13 particles with the inverse-cube repulsion 1/r³ in a periodic 2D cell

13 identical classical particles lie in a periodic cell of area 13, which is a 1 : 2 rectangle. They and their images interact by v(r) = 1/r³. Enclose e₀, the least value of the energy per particle e.

Bounds, including those on the frustration, are rounded outwards (lower ones down, upper ones up). Gaps come from the printed bounds.

The edges are 2.55, 5.099, and the wave exp(2πik·x) with indices (n₁ n₂) has k² = q/26, where q = 4n₁² + n₂². Take Ewald's split v = s + w with s = ∫ exp(−τr²) τ^(1/2) dτ/Γ(3/2) over τ > π, and let a hat denote the Fourier transform. Then e = b + ½ Σ s(r) + ½ Σ m ŵ(k). The first sum is over a particle's partners and images, averaged over particles, and the second over k ≠ 0, with m = |Σ exp(2πik·x)|²/169. The constant is b = [ŵ(0) − w(0)]/2 = 4.1888. Both sums are nonnegative, so e₀ ≥ 4.188.

A Bravais lattice fits if its reciprocal basis has integer indices with determinant ±13. The best found are:
basis | q | first three r (partners) | ½ Σ s | ½ Σ m ŵ | e, at most
(2 −3) (1 5) | 25, 29 | 0.981 (2), 1.056 (2), 1.24 (2) | 0.189 | 0.120 | 4.498
(1 4) (3 −1) | 20, 37 | 0.877 (2), 1.193 (2), 1.256 (2) | 0.3010 | 0.1743 | 4.665
(2 −1) (1 6) | 17, 40 | 0.809 (2), 1.24 (2), 1.428 (2) | 0.487 | 0.259 | 4.935
(1 3) (3 −4) | 13, 52 | 0.707 (2), 1.414 (4), 1.581 (4) | 1.05 | 0.49 | 5.73
None of 304 numerical descents beats the first.

Following Delsarte and Yudin, move a function g(x) = Σ g_k cos(2πk·x)/13 from the first sum to the second. Both stay nonnegative if g lies below s summed over images and g_k ≥ −ŵ(k), and the bound rises by [g₀ − g(0)]/2. Linear programs find g, and Taylor bounds on boxes prove the inequality. Gaps are relative to the 0.309 between b and the upper bound. Unused waves have g_k = 0, so their ½ Σ m ŵ is dropped, which is listed for the best trial on the same scale. The relaxed (dual) optimum can give an unused wave an impossible m ≤ −0.002, and the first with k² < 5.5 is named.
q up to | waves | lower bound | gap | dropped | violated | seconds
8 | 14 | 4.242 | 83% | 39% | m(0 3) = −0.60 | 0.2
17 | 28 | 4.345 | 50% | 39% | m(1 4) = −0.22 | 0.2
29 | 46 | 4.420 | 25% | 2.7% | m(1 6) = −0.048 | 0.3
53 | 88 | 4.469 | 9.4% | under 0.1% | m(0 8) = −0.25 | 0.3
85 | 138 | 4.471 | 8.7% | under 0.1% | m(4 5) = −0.12 | 0.5
128 | 204 | 4.471 | 8.7% | under 0.1% | m(5 6) = −0.022 | 0.6
So 4.471 ≤ e₀ ≤ 4.498.

Some waves of the best certificate, with m averaged over those related by symmetry (uncertified; 0 means zero within the solvers' tolerance):
indices | number | q | k | ŵ | ŵ + g_k | m, relaxed | m, trial
(0 1) | 2 | 1 | 0.196 | 6.31 | 6.87 | 0 | 0
(0 2) | 2 | 4 | 0.392 | 2.71 | 3.01 | 0 | 0
(1 0) | 2 | 4 | 0.392 | 2.71 | 3.01 | 0 | 0
(1 3) | 4 | 13 | 0.707 | 0.482 | 0.378 | 0 | 0
(0 4) | 2 | 16 | 0.784 | 0.293 | 0.226 | 0 | 0
(2 0) | 2 | 16 | 0.784 | 0.293 | 0.124 | 0 | 0
(2 1) | 4 | 17 | 0.809 | 0.249 | 0.0977 | 0 | 0
(1 4) | 4 | 20 | 0.877 | 0.155 | 0.0450 | 0 | 0
(2 2) | 4 | 20 | 0.877 | 0.155 | 0.0315 | 0 | 0
(0 5) | 2 | 25 | 0.981 | 0.0719 | 0 | 0.00032 | 0
(2 3) | 4 | 25 | 0.981 | 0.0719 | 0 | 0.43 | 0.50
(1 5) | 4 | 29 | 1.056 | 0.0396 | 0 | 0.35 | 0.50
(2 4) | 4 | 32 | 1.109 | 0.0256 | 0 | 0.16 | 0
(0 6) | 2 | 36 | 1.177 | 0.0144 | 0 | 0.41 | 0
(3 0) | 2 | 36 | 1.177 | 0.0144 | 0.0037 | 0 | 0
(3 1) | 4 | 37 | 1.193 | 0.0125 | 0 | 0.24 | 0
(1 6) | 4 | 40 | 1.240 | 0.00815 | 0.012 | 0 | 0
(3 2) | 4 | 40 | 1.240 | 0.00815 | 0 | 0.21 | 0.50
(2 5) | 4 | 41 | 1.256 | 0.00708 | 0.0040 | 0 | 0
(3 3) | 4 | 45 | 1.316 | 0.00404 | 0.0014 | 0 | 0
(1 8) | 4 | 68 | 1.617 | 0.000177 | 0.0021 | 0 | 0.50
Over all waves, and from unrounded values, the trial's ½ Σ (ŵ + g_k) m is 8% of the gap, with 8% from (1 8), and its pairs' s − g is the rest.

The infinite triangular crystal has e = 4.4464. This cell provably frustrates it, by between 0.024 and 0.052 per particle.